Slowest relaxation of a stirred mixture of 3 species

N particles react by
2A ⇌ A + B, k = 1 forward, 1 back
2A ⇌ A + C, k = 1 forward, 3 back
2A ⇌ B + C, k = 1 forward, 3 back
A + C ⇌ 2C, k = 1 forward, 3 back
B + C ⇌ 2C, k = 2 forward, 6 back
at rates k·nn′/N, or k·n(n − 1)/N for like reactants. Bound the master equation's least nonzero decay rate Δ, over all compositions, as N → ∞.

All bounds are rounded outwards (lower ones down, upper ones up). The percentage width comes from the printed bounds.

Write dp/dt = −Hp/N. Detailed balance holds at A:B:C = 3:3:1, so H is similar to a sum of positive terms hᵢⱼ, one for each pair of particles. Two particles: H = [[6,−1,−3,−3,0], [−2,1,0,0,0], [−2,0,4,0,−6], [−2,0,0,5,−12], [0,0,−1,−2,18]] on AA,AB,AC,BC,CC; and H = 0 on any other pair. So a pair term has norm at most 20.07.

Upper bounds. The fractions obey a′ = −4a² + ab + 2ac + 6bc + 3c², b′ = 2a² − ab − 5bc + 6c², c′ = 2a² − 2ac − bc − 9c². Near an equilibrium, linear observables are eigenfunctions up to an error of order 1/√N, so each nonzero eigenvalue x of the linearized dynamics is at least Δ. Among the species present, its matrix is minus the Jacobian. For absent species it is instead minus the rate matrix of one such particle in that background, which counts as lost when a reaction leaves two of them. For example, by composition A:B:C,
0:1:0 has [[1,0,0], [0,0,0], [0,0,5]], x(x − 1)(x − 5) = 0, so Δ ≤ 1.
3:3:1 has [[19,−9,−30], [−9,8,3], [−10,1,27]]/7, x(7x² − 54x + 71) = 0, so Δ ≤ (27 − 2√58)/7 ≤ 1.682.

Lower bounds. H² sums products of pair terms that coincide (≥ 0), share one particle (T) or are disjoint (R ≥ 0). If T + tR ≥ κH for n particles and some fixed t, averaging over the n-subsets of N particles gives T + tR(n − 3)/(N − 3) ≥ κH(N − 2)/(n − 2). For large N the left side is at most H², so Δ ≥ κ/(n − 2). For n = 3, κ is the least generalized eigenvalue away from the zero mode. On the class of connected states on which H acts:
AAA,AAB,AAC,ABB,ABC,ACC,BBC,BCC,CCC: H = [[18,−2,−6,0,−3,0,0,0,0], [−6,8,0,−2,−3,0,−6,0,0], [−6,0,14,0,−1,−12,0,−6,0], [0,−2,0,2,0,0,0,0,0], [−6,−2,−2,0,10,−12,0,−6,0], [0,0,−4,0,−2,26,0,0,−18], [0,−2,0,0,0,0,10,−12,0], [0,0,−2,0,−1,0,−4,28,−36], [0,0,0,0,0,−2,0,−4,54]], T = [[240,−32,−126,4,−39,54,12,54,0], [−96,42,30,−6,−12,36,−42,36,0], [−126,10,188,0,13,−276,24,−180,270], [12,−6,0,2,0,0,0,0,0], [−78,−8,26,0,70,−144,0,−96,432], [18,4,−92,0,−24,374,0,72,−1044], [12,−14,24,0,0,0,50,−180,432], [18,4,−60,0,−16,72,−60,530,−2124], [0,0,10,0,8,−116,16,−236,2034]], κ = −0.4085
That proves nothing.

Lower bounds on Δ as n grows. Knabe's version uses only the n-particle gap ε and the pair term's norm, and the other columns are κ/(n − 2):
n | largest matrix | gap ε of H ≥ | Knabe (ε − 20.07)/(n − 2) | t = 0 | t = 1 | t = 100 | seconds
3 | 9 | 2.179 | none | fails (≈ −0.41) | fails (≈ −0.41) | fails (≈ −0.41) | 0.01
4 | 14 | 2.699 | none | fails (≈ −0.31) | fails (≈ −0.21) | 0.655 | 0.02
5 | 20 | 3.218 | none | fails (≈ −0.24) | fails (≈ −0.081) | 0.825 | 0.02
7 | 35 | 4.416 | none | fails (≈ −0.14) | 0.115 | 0.955 | 0.03
10 | 65 | 6.721 | none | fails (≈ −0.056) | 0.337 | 0.9908 | 0.04
15 | 135 | 11.58 | none | 0.0258 | 0.619 | 0.9963 | 0.1
25 | 350 | 21.83 | 0.0765 | 0.104 | 0.833 | 0.9980 | 0.9

So 0.9980 ≤ Δ ≤ 1, a width of 0.20% of the upper bound. A worst state (uncertified) at n = 25, t = 100 has mean composition 4:96:≈0%, against 0:100:0% for the best equilibrium above.